A dilute three-dimensional Bose gas with four repulsive steps

Spinless bosons fill space, with ħ = mass = 1 and a pair potential v(r) that is 36 up to r = 0.1, 16 up to r = 0.7, 1 up to r = 0.8, 0.25 up to r = 1 and 0 beyond. We bound the ground-state energy per particle, e, in the thermodynamic limit, at the densities n = 0.0005, n = 0.000002, n = 5×10⁻¹⁰ and n = 10⁻¹⁵.

Bounds on e are rounded outwards (lower ones down, upper ones up), and the gaps between them come from the printed numbers. Each k² is rounded down.

Solve ∇²f = vf outwards, with sinh(κr)/r and cosh(κr)/r, κ = √v: κ = 6 gives f′/f = 1.172 at r = 0.1, κ = 4 gives f′/f = 2.603 at r = 0.7, κ = 1 gives f′/f = 1.697 at r = 0.8 and κ = 0.5 gives f′/f = 0.8878 at r = 1. Matching 1 − a/r gives the scattering length a = 0.8878/1.8878 = 0.4703. Energies marked * are in units of the dilute limit, 2πna. The mean field would give e* ≤ 4.111.

Dyson's lemma. If −∇²f + vf = k²f has f > 0 and f′ ≥ 0 up to R, then integrating along rays in the other particles' Voronoi cells gives H ≥ k²X/2, where X counts the particles with a neighbour within R. The others form a packing, so their share is at most √2/(nR³) (Hales), and e ≥ k²(1 − share)/2.

From above, take such an f with f′(b) just above 0, scaled to 1 from b on. Its product over pairs has e = (n/2)∫g(v − ½∇²ln f) (Jackson–Feenberg). The bracket is nonnegative, and as f ≤ 1 the pair distribution obeys g ≤ f²/(1 − h)², with h = n∫(1 − f²). So e ≤ e₂/(1 − h)², where e₂ = (n/2)∫(f′² + vf²).

Quantity | n = 0.0005 | n = 0.000002 | n = 5×10⁻¹⁰ | n = 10⁻¹⁵
na³ | 0.0000520 | 2.08×10⁻⁷ | 5.20×10⁻¹¹ | 1.04×10⁻¹⁶
R | 17 | 120 | 1900 | 150000
k² | 0.000302 | 8.22×10⁻⁷ | 2.05×10⁻¹⁰ | 4.18×10⁻¹⁶
packed share | 0.576 | 0.4092 | 0.412 | 0.419
e* ≥ | 0.0433 | 0.0410 | 0.0407 | 0.0410
b | 6 | 40 | 600 | 50000
h | 0.02213 | 0.00381 | 0.000213 | 2.97×10⁻⁶
e₂* | 1.10229 | 1.0143 | 1.0009 | 1.0000
e* ≤ | 1.1528 | 1.0221 | 1.0014 | 1.0001

Cells (Lieb–Yngvason). In Neumann cells of side ℓ, keep a share η of the kinetic energy, with gap Δ = ηπ²/(2ℓ²), and turn the rest into UX, with U = (1 − η)k²/2. In the constant state |0⟩ of p particles, let q be the chance that a pair is within R, and q₀ ≤ 1 its value without walls. Then ⟨X⟩ ≥ x = p(q/q₀)(1 − (1 − q₀)^(p−1)), and counting pairs gives ⟨X²⟩/⟨X⟩ ≤ w = min(p, p(p − 1)q[2 + (p − 2)(4q₀ + (p − 3)q)]/x). Since X ≥ X|0⟩⟨0|X/⟨X⟩, the cell's energy Eₚ is at least the smaller root of E² − (Δ + Uw)E + ΔUx, and E₁ = 0. If Eₚ ≥ μp − c up to a p at which Eₚ ≥ μp, superadditivity extends that to all p, and e ≥ μ − c/(nℓ³). The tables show a few p, and their x, w and Eₚ* use unrounded inputs.

n = 0.0005: ℓ = 16, R = 6.7, k² = 0.00535 and η = 0.41 give Δ* = 5.35, U* = 1.07 and q = 0.1824. Take μ* = 0.2829.
p | 2 | 4 | 6
x | 0.3648 | 1.584 | 2.991
w | 2.000 | 4.000 | 6.000
Eₚ* | 0.2897 | 1.057 | 1.699
Eₚ* − μ*p | −0.2761 | −0.0746 | 0.0016
The worst of all p ≤ 6 is p = 1, so e* ≥ 0.2829 − 0.2829/2.048, which certifies 0.144.

n = 0.000002: ℓ = 120, R = 35, k² = 0.0000337 and η = 0.31 give Δ* = 18.0, U* = 1.97 and q = 0.07310. Take μ* = 0.4890.
p | 2 | 3 | 8 | 13
x | 0.1462 | 0.4158 | 3.017 | 6.694
w | 2.000 | 2.548 | 8.000 | 13.00
Eₚ* | 0.2386 | 0.6586 | 3.535 | 6.366
Eₚ* − μ*p | −0.7394 | −0.8084 | −0.377 | 0.009
The worst of all p ≤ 13 is p = 3, so e* ≥ 0.4890 − 0.8084/3.456, which certifies 0.255.

n = 5×10⁻¹⁰: ℓ = 2700, R = 400, k² = 2.2×10⁻⁸ and η = 0.18 give Δ* = 82.5, U* = 6.10 and q = 0.01146. Take μ* = 0.9611.
p | 2 | 4 | 9 | 19 | 28
x | 0.02292 | 0.1357 | 0.7870 | 3.498 | 7.292
w | 2.000 | 2.161 | 3.002 | 6.774 | 12.91
Eₚ* | 0.1221 | 0.7195 | 4.098 | 16.39 | 27.42
Eₚ* − μ*p | −1.8001 | −3.1249 | −4.5519 | −1.8709 | 0.5092
The worst of all p ≤ 28 is p = 9, so e* ≥ 0.9611 − 4.5519/9.8415, which certifies 0.498.

n = 10⁻¹⁵: ℓ = 360000, R = 23000, k² = 1.15×10⁻¹³ and η = 0.057 give Δ* = 734, U* = 18.3 and q = 0.001016. Take μ* = 1.536.
p | 2 | 23 | 46 | 111 | 175
x | 0.002031 | 0.5080 | 2.052 | 11.69 | 28.18
w | 2.000 | 2.547 | 4.213 | 15.31 | 36.19
Eₚ* | 0.03550 | 8.865 | 35.64 | 191.2 | 368.8
Eₚ* − μ*p | −3.0365 | −26.463 | −35.016 | 20.704 | 100
The worst of all p ≤ 175 is p = 46, so e* ≥ 1.536 − 35.016/46.656, which certifies 0.785.

Result | n = 0.0005 | n = 0.000002 | n = 5×10⁻¹⁰ | n = 10⁻¹⁵
e* ≥, cells reoptimized for Temple's Ux(Δ − Uw)/(Δ − Ux) | 0.114 | 0.225 | 0.479 | 0.783
best gap/upper bound | 88% | 75% | 50% | 22%